A moment hierarchy for spins 5/2 on a heptagonal prism with all its sides capped

All 21 sites have spin s = 5/2. H = Σ J Sᵢ·Sⱼ over 49 bonds:
J = 4 on 1–2, 1–7, 2–3, 3–4, 4–5, 5–6, 6–7, 8–9, 8–14, 9–10, 10–11, 11–12, 12–13, 13–14
J = 2 on 1–8, 2–9, 3–10, 4–11, 5–12, 6–13, 7–14
J = 1 on 1–15, 1–21, 2–15, 2–16, 3–16, 3–17, 4–17, 4–18, 5–18, 5–19, 6–19, 6–20, 7–20, 7–21, 8–15, 8–21, 9–15, 9–16, 10–16, 10–17, 11–17, 11–18, 12–18, 12–19, 13–19, 13–20, 14–20, 14–21
It has 2.2×10¹⁶ states and 28 site symmetries. Enclose its ground-state energy E₀.

Bounds are rounded outwards (lower ones down, upper ones up). Gaps and percentages come from the printed bounds.

Luttinger–Tisza. As a matrix, J + diag(μ) ⪰ 0 for μ = 9.21 on {1…14} and 0.42 on {15…21}. Then H + ½Σ μSᵢ² is a sum of squares, and E₀ ≥ −½Σ μ s(s+1) = −½(14×9.21×8.75 + 7×0.42×8.75) ≥ −576.98. With s² instead, unentangled states have ⟨H⟩ ≥ −412.13.

Or split H into solvable pieces and their symmetry images, and add up the minima. S(A) sums the spins on the sites A:
  S₁·S(2,7,8) ≥ −(5/2)×(15/2 + 1) = −21.25 [14 images]
  0.5 S₁·S(2,7) ≥ −0.5×(5/2)×(5 + 1) = −7.5 [14 images]
  0.5 S(1,2,15)² ≥ 0.5×(1/2)×(3/2) = 0.375 [14 images]
Pairs in several pieces get their full J: 3×1 + 2×0.5 = 4 on 1–2; 2×1 = 2 on 1–8 (and pairs equivalent by symmetry). Subtract the squares' s(s+1) terms, 21×8.75 = 183.75. So E₀ ≥ −14×21.25 − 14×7.5 + 14×0.375 − 183.75 = −581. Luttinger–Tisza's optimum would make S₁·S(2,7,8) ≈ −24.0, below its minimum.

Matrix-product states of spin 15/2 keeping 10, 30, 100 and 300 multiplets (120 s) certify E₀ ≤ −434.14, −450.65, −457.14 and −459.85. From below, minimize ⟨H⟩ over moments that obey ⟨O†O⟩ ≥ 0 for O in a growing span of operators, and two commutator conditions that any ground state meets. Quadratics are Sᵢ·Sⱼ, Sᵢ×Sⱼ and the symmetric traceless tensors SᵢᵃSⱼᵇ (also with i = j). Gaps are relative to the best trial energy, −459.85:
  the identity and the 21 spins, which is Luttinger–Tisza with the best μ (14 moments, <0.1 s): E₀ ≥ −576.74, gap 25%
  + quadratics on the 49 bonds (203 moments, 0.3 s): E₀ ≥ −474.23, gap 3.1%
  + quadratics on 112 pairs within distance 2 (629 moments, 1 s): E₀ ≥ −471.80, gap 2.6%
  + quadratics on all 210 pairs (906 moments, 5 s): E₀ ≥ −470.42, gap 2.3%
  + ⟨[H, Sᵢ·Sⱼ×Sₖ]⟩ = 0 (906 moments, 4 s): E₀ ≥ −470.20, gap 2.3%
  + ⟨[O†, [H, O]]⟩ ≥ 0 (906 moments, 13 s): E₀ ≥ −468.83, gap 2.0%
  + Sᵢ(Sⱼ·Sₖ) and Sᵢ·Sⱼ×Sₖ on connected sites (5203 moments, 100 s): E₀ ≥ −464.63, gap 1.0%
So −22.126 ≤ E₀/21 ≤ −21.897. Entanglement gains at least −412.13 + 459.85 = 47.72, and the enclosure's width, 4.78, is 10% of that.

The quadratics gain 106.32 in reaching −470.42. That bound falls to −480.36 (9% of the gain lost) without Sᵢ·Sⱼ, falls to −552.06 (77% of the gain lost) without Sᵢ×Sⱼ and falls to −470.65 (under 1% of the gain lost) without the tensors.

Uncertified mean ⟨Sᵢ·Sⱼ⟩ in the last relaxation (trial state in brackets), for 140 of the 210 pairs:
  distance 1: −6.35 (−6.33) on 14 pairs like 1–2, −6.27 (−6.33) on 7 pairs like 1–8, −0.76 (−0.61) on 28 pairs like 1–15
  distance 2: 3.69 (3.66) on 14 pairs like 1–3, 5.29 (5.29) on 14 pairs like 1–9, −0.08 (−0.06) on 28 pairs like 1–16, 3.98 (2.87) on 7 pairs like 15–16
  distance 3: −1.33 (−1.28) on 14 pairs like 1–4
  distance 4: 1.21 (1.23) on 14 pairs like 1–11
The pieces' gap of 26% arises as the trial state's unrounded correlations give S₁·S(2,7,8) ≈ −19.0 against −21.25, 0.5 S₁·S(2,7) ≈ −6.3 against −7.5 and 0.5 S(1,2,15)² ≈ 5.6 against 0.375.

With ⟨H⟩ at most the trial energy, quadratics and commutators certify that in any ground state ⟨Sᵢ·Sⱼ⟩, averaged over the 28 pairs like 1–15, is in [−1.52, −0.08], out of [−8.75, 6.25]. Likewise S(S+1) ≤ 310.9, so the total spin is at most 33/2.